Certified bond orders and charges of an eight-site piece of the triangular lattice in the Hubbard model

The sites, with one orbital each, lie on a triangular grid:

 1   2   3   4
       5       6
         7   8

The nine nearest-neighbour bonds are 1–2–3–4, 7–8, 2–5, 3–5, 4–6, 5–7 and 6–8. The Hamiltonian is H = −t Σ hᵢⱼ + U Σ nᵢ↑nᵢ↓, where hᵢⱼ = Σσ (c†ᵢσ cⱼσ + h.c.) hops along a bond. Here t = 1 and U = 1, so energies are in units of t.

Consider the lowest state of this finite lattice model with 10 electrons and total spin S = Sᶻ = 0, or the equal mixture if there are several. We bound its expectation values of 12 local operators X, such as h₆₈, n₁, n₃↑n₃↓ and S₆·S₈. A bond's order is ⟨hᵢⱼ⟩/2.

Bounds are rounded outwards (lower ones down, upper ones up). Ratios and percentages come from the printed numbers.

The one-electron levels are −2.499, −1.496, −1, −0.425, 0.757, 1, 1.662 and 2, so 10 free electrons close a shell below a gap of 0.243. Site by site, the frontier orbitals are (0.44, −0.34, −0.09, 0.50, −0.09, −0.29, 0.50, −0.29) at 0.757 and (0, 0, 0.50, 0, −0.50, −0.50, 0, 0.50) at 1. A Lanczos vector of spin 0 over 3136 determinants shows that the lowest singlet has ⟨H⟩ ≤ −6.1839, against −6.0793 for the best determinant found, a correlation energy of 0.1046. So that singlet's ⟨X⟩ lies between the least and greatest values over all moments that obey its ceiling on ⟨H⟩, make ⟨A†B⟩ a positive semidefinite matrix, and have ⟨A†Z⟩ = 0 for Z = Σnᵢ − 10 and the total Sᶻ and S⁺. They are also invariant under spin rotations and the symmetry (3↔5, 4↔7, 6↔8). A and B run over 1, cᵢσ, nᵢ, nᵢ↑nᵢ↓, cᵢ↑cᵢ↓ and the spins Sᵢ and the families below, together with adjoints, spin-rotated images and i ↔ j.

level | added | moments | ⟨H⟩ ≥ | room under the ceiling | room/correlation energy | seconds for all X
1 | nᵢ↓cᵢ↑ on the 8 sites | 164 | −6.5279 | 0.3440 | 329% | 1.5
2 | Sᶻᵢcⱼ↑ + S⁻ᵢcⱼ↓ on the 9 bonds; Sᶻᵢcₖ↑ + S⁻ᵢcₖ↓ on the 10 pairs i, k two bonds apart | 658 | −6.2763 | 0.0924 | 88% | 10
3 | c†ᵢσ cⱼσ′ and cᵢσ cⱼσ′ on the 9 bonds; nᵢcⱼ↑ on the 9 bonds; c†ⱼ↓cᵢ↑cᵢ↓ on the 9 bonds | 1600 | −6.2476 | 0.0637 | 61% | 73
4 | stationarity conditions, ⟨[H, A†B]⟩ = 0, true of any eigenstate, for A and B of the form cᵢ↑ or nᵢ↓cᵢ↑ | 1600 | −6.2430 | 0.0591 | 57% | 75

Each end of each interval on ⟨X⟩ has its own verified certificate.

X | free electrons | level 1 | level 2 | level 3 | level 4 | symmetry-averaged trial state
h₁₂ | 1.041 | [0.48, 1.85] | [0.82, 1.62] | [0.882, 1.550] | [1.081, 1.434] | 1.126
h₂₃ | 0.918 | [0.34, 1.18] | [0.59, 1.02] | [0.639, 0.984] | [0.759, 0.857] | 0.832
h₃₄ | 1.045 | [0.56, 1.55] | [0.83, 1.35] | [0.885, 1.302] | [1.007, 1.168] | 1.065
h₄₆ | 0.777 | [0.43, 1.49] | [0.62, 1.24] | [0.663, 1.177] | [0.756, 1.090] | 0.772
h₆₈ | 1.625 | [0.23, 1.82] | [0.72, 1.70] | [0.838, 1.665] | [0.930, 1.588] | 1.568
h₆₈ − h₄₆ | 0.848 | [−1.10, 1.31] | [−0.43, 1.06] | [−0.271, 0.984] | [−0.143, 0.827] | 0.796
n₁ | 1.687 | [0.90, 1.93] | [1.18, 1.78] | [1.242, 1.746] | [1.377, 1.624] | 1.609
n₃ | 0.923 | [0.79, 1.49] | [0.89, 1.31] | [0.916, 1.267] | [0.979, 1.208] | 0.985
n₁↑n₁↓ | 0.712 | [0.05, 0.94] | [0.26, 0.79] | [0.314, 0.756] | [0.426, 0.645] | 0.633
n₃↑n₃↓ | 0.213 | [0.06, 0.52] | [0.15, 0.39] | [0.167, 0.359] | [0.208, 0.320] | 0.217
S₄·S₆ | −0.057 | [−0.57, 0.57] | [−0.25, 0.00] | [−0.210, −0.018] | [−0.188, −0.033] | −0.057
S₆·S₈ | −0.248 | [−0.64, 0.64] | [−0.42, −0.01] | [−0.373, −0.063] | [−0.319, −0.087] | −0.301

No level proves that ⟨h₆₈⟩ > ⟨h₄₆⟩ or that the interaction lowers ⟨S₆·S₈⟩, as in the trial state. Subtracting level 4's intervals of h₆₈ and h₄₆ would give [−0.160, 0.832], 1.02 times as wide as bounding the difference itself. Stationarity narrows the intervals by 19% for S₄·S₆ up to 72% for h₂₃.

A worse trial state raises the ceiling. At level 3 the interval for h₄₆ then grows like this:

ceiling raised by | room | interval | width/√room
0 | 0.0637 | [0.663, 1.177] | 2.0
0.06 | 0.1237 | [0.566, 1.266] | 2.0
0.2 | 0.2637 | [0.416, 1.405] | 1.9
1 | 1.0637 | [−0.070, 1.821] | 1.8

From the first row to the third, the width goes as the room to the power 0.46, near the ½ expected if the least energy at fixed ⟨X⟩ is quadratic in ⟨X⟩.